Free energy of the Ising model with couplings of both signs on the triakis triangular lattice with two types of bond

The infinite triakis triangular lattice has sites A, B and C in each cell (x,y). With a bare letter meaning cell 0, the bonds of type 1 are the translates of A–B, A–B(−1,0), A–B(0,−1), B–C, B–C(−1,0) and B–C(0,−1); those of type 2 are the translates of B–B(1,0), B–B(0,1) and B–B(1,−1). Each site has a spin + or −, and δᵢⱼ is 1 for equal spins and 0 otherwise. The Boltzmann weight has a factor (6/5)^δᵢⱼ for each bond of type 1 and (4/5)^δᵢⱼ for each bond of type 2. Up to a shift of the energy's zero, that is H = −ΣJσᵢσⱼ with βJ₁ = 0.091 and βJ₂ = −0.112. Z sums these weights on a box of N sites with free boundaries. Bound p = lim (ln Z)/N, which is −βf per site.

Bounds are rounded outwards (lower ones down, upper ones up). Gaps and percentages come from the printed numbers.

The best product state found is uniform. By Gibbs–Bogoliubov, p is at least any state's entropy plus its mean log weight, here ln 2 + ln(6/5) + (1/2) ln(4/5), so p ≥ 0.7638.

Order the sites by y, then x, then letter, and write the weight as a product of one factor W per site, which depends on that site and on a few earlier ones, its shield. Summing over the last site turns its W into a number R(shield), and so on backwards, so each site multiplies Z by between min R and max R. Moving a positive factor from some sites in one W to their translates in another leaves p unchanged, and can make R more even. Each site is numbered 0, and its shield 1, 2, … is the first k of its list, but always includes those before the semicolon, with which it interacts.
A: B(−1,0), B(0,−1); B(1,−1), C(−1,0), C(0,−1), B(2,−1), C(1,−1), B(3,−1), B(−2,0), C(2,−1), C(−2,0)
B: A, C(−1,0), B(−1,0), B(1,−1), C(0,−1), B(0,−1); B(2,−1), C(1,−1), B(3,−1), B(−2,0), C(2,−1)
C: B; B(2,−1), B(1,−1), C(1,−1), B(3,−1), B(−1,0), C(2,−1), C(−1,0), B(4,−1), B(−2,0), C(3,−1)
Shield states are listed up to reversing all spins.

With nothing moved, only the sites that interact with site 0 matter.
A: W = (6/5)^(δ₀₁ + δ₀₂), so R(++) = 36/25 + 1 = 61/25, R(+−) = 2×6/5 = 12/5.
B: W = (6/5)^(δ₀₁ + δ₀₂ + δ₀₅) · (4/5)^(δ₀₃ + δ₀₄ + δ₀₆). The 32 sums run from R(++++−−) = 0.922 + 0.960 = 1.882 to R(++−−+−) = 1.728 + 0.512 = 2.240.
C: W = (6/5)^δ₀₁, and R = 6/5 + 1 = 11/5 always.
Hence, rounding outwards, 12/5 × 1.881 × 11/5 ≤ e^(3p) ≤ 61/25 × 2.240 × 11/5, and 0.765 ≤ p ≤ 0.829.

At k = 1, move factors from 1,2 of A to 0,4 of B; 1,6 of B to 0,2 of A; 3,6 of B to 0,4 of B; 4,5 of B to 0,2 of B; 4,6 of B to 0,3 of B and 2,3 of B to 0,1 of C.
A: W = (6/5)^(δ₀₁ + δ₀₂) · (64/65)^δ₁₂ · (52/53)^δ₀₂, so R(++) = 1.391 + 0.985 = 2.376, R(+−) = 1.200 + 1.177 = 2.377.
B: W = (6/5)^(δ₀₁ + δ₀₂ + δ₀₅) · (4/5)^(δ₀₃ + δ₀₄ + δ₀₆) · (65/64)^δ₀₄ · (53/52)^δ₁₆ · (28/27)^(δ₀₄ − δ₃₆) · (28/29)^(δ₀₂ − δ₄₅) · (27/26)^(δ₀₃ − δ₄₆) · (55/54)^δ₂₃. The 32 sums run from R(++−+−+) = 0.920 + 0.978 = 1.898 to R(+−−−−+) = 1.0322 + 1.0464 ≈ 2.079.
C: W = (6/5)^δ₀₁ · (54/55)^δ₀₁, and R = 324/275 + 1 = 599/275 always.
Hence, rounding outwards, 2.375 × 1.898 × 599/275 ≤ e^(3p) ≤ 2.378 × 2.079 × 599/275, and 0.761 ≤ p ≤ 0.793.

Next, arbitrary moved factors are optimized for each side separately, the lower one by a local search. The upper bound is then the Markov entropy decomposition, which replaces the entropy per site by that of a site given its shield. Gaps are relative to Δ = p − 0.7639, the gain over uniformly random states, which is 0.0122 at the midpoint of the best bounds.
k | shield states | p ≥ | p ≤ | gap/Δ | time
1 | 35 | 0.768 | 0.785 | 139% | 0.1 s
2 | 36 | 0.768 | 0.785 | 139% | 0.1 s
3 | 40 | 0.770 | 0.785 | 123% | 0.1 s
4 | 48 | 0.7713 | 0.7813 | 82% | 0.1 s
5 | 64 | 0.7736 | 0.7787 | 42% | 0.1 s
7 | 192 | 0.7737 | 0.7786 | 40% | 0.2 s
9 | 768 | 0.77572 | 0.77660 | 7.2% | 0.6 s
11 | 3,072 | 0.77591 | 0.77638 | 3.9% | 15 s

Adding C(0,−1) for A and B(3,−1) for C at k = 5 divides the gap by 2.0, while adding B(2,−1) for C at k = 2 doesn't change it to the digits shown. The Bethe approximation, 0.7784, lies 17% of Δ above the best upper bound. At k = 7, the upper bound is 0.829 with nothing moved, no better with one-site factors, 0.7787 with pairs, no better with triples and 0.7786 with four-site factors, as with all factors.

The local distribution that attains the k = 11 upper bound has, uncertified, ⟨δᵢⱼ⟩ = 0.538 on type 1 and ⟨δᵢⱼ⟩ = 0.458 on type 2, against 0.500 and 0.500 in the product state. With the weight (4/5)^(δᵢⱼ) changed to w^(δᵢⱼ), w = 16/21 gives p ≤ 0.75425 and w = 21/25 gives p ≤ 0.79895. As p is convex in ln w, with slope ⟨δᵢⱼ⟩ on type 2, chords to p ≥ 0.77591 prove 0.443 ≤ ⟨δᵢⱼ⟩ ≤ 0.473, averaged over bonds of type 2.